Ground state of 19 particles with the Yukawa repulsion exp(−2r)/r in a 2D quartic trap

19 identical classical particles move in 2 dimensions, each with the energy U = ρ⁴/4 at distance ρ from the centre. Each of the 171 pairs adds v = exp(−2r)/r, with r the straight-line distance. Enclose the lowest energy E₀ over all configurations.

Bounds, including the cost of any other n, are rounded outwards (lower ones down, upper ones up). Gaps come from the printed bounds.

The tangent in r² at r = 1.51 gives v ≥ 0.097279 − 0.028491r² (rounded outwards). As Σ_pairs r² ≤ 19 Σρ², each particle is left with U − 0.541329ρ² ≥ −0.29304, and E₀ ≥ 11.0. A regular 19-gon at ρ = 1.3 has the distances 0.428, 0.844, 1.237, 1.597, 1.913, 2.177, 2.381, 2.52, 2.591. Unrounded, they give v = 0.993, 0.219, 0.0680, 0.0257, 0.0114, 0.00591, 0.00359, 0.00257, 0.00217, with U = 0.714, so E₀ ≤ 38.9.

The best of 600 numerical descents (6 mirror lines), with its particles grouped by ρ, and with distances and energies from the unrounded positions:
particles | ρ | azimuths φ (°) | nearest r | ΣU | Σv within
1 | 0 | – | 0.74 | 0 | 0
6 | 0.74 | 30 90 150 210 270 330 | 0.676 | 0.449 | 2.315
12 | 1.34 to 1.42 | 0 30 60 90 120 150 180 210 240 270 300 330 | 0.68 to 0.72 | 10.834 | 4.752
Pairs between rows add 1.848 (1 with 2), 0.558 (1 with 3), 6.926 (2 with 3). The total, verified and rounded up, gives E₀ ≤ 27.682.

Let K(x, x′) = Σ_m K_m(ρ, ρ′) cos m(φ − φ′). If each K_m is a positive semidefinite form in a few functions of ρ, then Σ_ij K, with i = j included, is a sum of squares. Subtracting it and sharing the one-body terms among the pairs gives E₀ ≥ 171 min [v − 2K(x, x′) + W(x) + W(x′)] with W = [U − K(x, x)]/18. With functions adapted to the trial configuration above, a semidefinite program picks K at sampled positions, and the minimum is then bounded rigorously on small cells, and far out by the growth of U. Its dual, the relaxed optimum, is a pair distribution that no configuration need have. The table gives its (uncertified) particle count and mean ρ in zones cut midway between the rows above. Gaps are relative to 19a|v′(a)| = 17.1, with a = 0.676 the median nearest distance.
functions for m = 0, 1, … | relaxed optimum | lower bound | gap | seconds
3 2 1 1 | 1.09 at 0.2, 4.98 at 0.81, 12.93 at 1.25 | 20.25 | 43% | 6.0
4 2 2 2 1 1 1 | 1.96 at 0.25, 2.38 at 0.77, 14.66 at 1.24 | 23.58 | 24% | 7.7
5 4 3 3 3 2 2 1 1 1 | 0.35 at 0.33, 6.12 at 0.67, 12.53 at 1.35 | 27.223 | 2.7% | 8.6
7 6 5 5 4 4 3 3 3 2 2 1 1 1 1 | 1 at 0.01, 6.15 at 0.75, 11.85 at 1.38 | 27.657 | 0.15% | 15
10 8 7 7 7 6 6 5 5 4 4 3 3 3 2 2 2 1 1 1 | 1 at ≈0, 6 at 0.74, 12 at 1.38 | 27.662 | 0.12% | 20

A harmonic costs nothing on a thin ring where its own sum vanishes. On the trial's largest row, the unrounded angles give Σ_ij cos m(φ − φ′) = 0, 0, 0, 0, 0, 0, 0, 0, 0, 0, 0, 144, 0, 0 for m = 1 to 14. Most of the best kernel's gap of 0.020 is lost in passing from sampled positions to whole cells.

The number n of particles with ρ < 0.375 is 1 in the trial and 1 in the best kernel's relaxed optimum. Once n is fixed, pairs with two, one or no particles there can have separate minima. For n = 1 a new kernel gives 18 × 0.164333 + 153 × 0.161469 ≥ 27.662. One more kernel is made for n = 0 and one for n = 2 to 19 together (67 s in all), and each n takes the best bound from any kernel, the earlier ones included:
n | E, at least
0 | 27.857
1 | 27.662
2 | 27.852
3 | 28.047
4 to 19 | 28.231
Every ground state thus has n = 1, and any other n costs at least 0.17 more. In all, 27.662 ≤ E₀ ≤ 27.682, a gap of 0.12% against the tangent's 98%.